Barta's bound for the Heisenberg model on a 14-site fragment of the body-centred cubic lattice

For 14 spins 1/2, H = Σ Sᵢ·Sⱼ over 18 bonds: 1–3, 1–5, 2–4, 2–5, 3–6, 3–8, 4–7, 4–9, 5–8, 5–9, 6–10, 7–12, 8–10, 8–11, 8–13, 9–11, 9–12, 9–14. Bound the lowest energy E with total Sᶻ = 1, and the step from E to the lowest energy with Sᶻ = 2.

Bounds are rounded outwards (lower ones down, upper ones up) unless marked “about”. Errors and the step's range come from the printed bounds.

Rotating the sublattice {1,2,6,7,8,9} by π about z (Marshall) makes every exchange element −1/2, so E ≥ min Hψ/ψ for any ψ > 0 on the 3003 configurations with 6 spins down. By Lieb–Mattis the ground state has spin (8 − 6)/2 = 1, so E is its energy. If a counts antiparallel bonds, ψ = 1 has Hψ/ψ = 4.5 − a. As a is at most 18 and averages 18×2×6×8/(14×13) = 864/91, −13.5 ≤ E ≤ −4.994.

Take ψ = tᵃ with t = 1.3. Exchanging an antiparallel bond's spins adds −½t^(the change in a) to the diagonal energy. The worst configuration at each a:
a | configurations | down spins of the worst | Hψ/ψ
18 | 1 | {1,2,6,7,8,9} | −4.5 − ½(2t⁻² + 4t⁻³ + 4t⁻⁴ + 4t⁻⁵ + 2t⁻⁶ + 2t⁻⁷) ≥ −7.608
16 | 3 | {1,2,7,8,9,10} | −3.5 − ½(t² + t⁻¹ + 3t⁻² + 3t⁻³ + 3t⁻⁴ + 3t⁻⁵ + t⁻⁶ + t⁻⁷) ≥ −7.413
15 | 24 | {2,3,7,8,9,10} | −3 − ½(t + 2 + 3t⁻¹ + 2t⁻² + 2t⁻³ + t⁻⁴ + 3t⁻⁵ + t⁻⁶) ≥ −7.534
14 | 44 | {3,4,5,9,10,13} | −2.5 − ½(3t + 1 + t⁻¹ + 4t⁻² + 4t⁻³ + t⁻⁴) ≥ −7.604
13 | 108 | {3,5,7,8,9,10} | −2 − ½(2t² + t + 2 + 3t⁻¹ + 3t⁻² + 2t⁻³) ≥ −7.837
12 | 248 | {3,4,5,8,9,10} | −1.5 − ½(t² + 3t + 4 + 4t⁻¹) ≥ −7.834
11 | 428 | {1,4,5,6,9,13} | −1 − ½(t³ + t² + 4t + 3 + 2t⁻¹) ≥ −7.813
10 | 597 | {2,3,5,7,8,11} | −0.5 − ½(3t³ + t² + 2t + 2 + 2t⁻¹) ≥ −7.710
9 | 644 | {1,2,5,7,8,10} | −½(t⁷ + t² + 3t + 3 + t⁻¹) ≥ −7.818
8 | 486 | {5,8…12} | 0.5 − ½(2t⁴ + 6t²) ≥ −7.427
7 | 264 | {2,3,4,6,7,13} | 1 − ½(t⁶ + t⁴ + 4t² + t) ≥ −6.872
6 | 114 | {1,2,3,4,6,7} | 1.5 − ½(2t⁶ + 4t²) ≥ −6.707
5 | 32 | {1,2,3,5,8,13} | 2 − ½(t⁷ + 4t³) ≥ −5.532
4 | 6 | {3,6,8,10,13,14} | 2.5 − ½(t⁵ + t⁴ + 2t³) ≥ −2.982
3 | 4 | {3,6,8,10,11,13} | 3 − ½(t⁷ + t⁵ + t³) ≥ −3.093
So E ≥ −7.837. Raising t worsens the row a = 12, and lowering it a = 13. Numerically, those values of a hold 13% and 13% of the true state's weight.

For comparison, H is the sum of the stars of 2 and 5 bonds around {1,2,6,7,8,9}, with the minima −(2 + 2)/4 and −(5 + 2)/4, so E ≥ −4×1 − 2×1.75 = −7.5.

The eigenvector certifies −6.80972 ≤ E ≤ −6.80971. Barta's and Rayleigh's bounds, each optimized, with parameters counted after symmetry and errors relative to that upper end:
  tᵃ (1 parameter): −7.837 (15%) and −6.340 (6.9%)
  a factor per bond and site (16 parameters, 0.1 s): −7.345 (7.9%) and −6.634 (2.6%)
  + pairs at distance 2 (32 parameters, 0.3 s): −7.133 (4.7%) and −6.734 (1.1%)
  + all pairs (48 parameters, 0.6 s): −7.067 (3.8%) and −6.781 (0.42%)
Rayleigh's best t is about 1.407, and at its unrounded value Barta's bound is about −10.4.

With 5 spins down, such functions give [−6.539, −6.18]. So by them alone the step lies between −6.539 + 6.781 = 0.242 and −6.18 + 7.067 = 0.887. That sector's eigenvector certifies [−6.21957, −6.21956], and the two eigenvectors narrow the difference to [0.59014, 0.59016].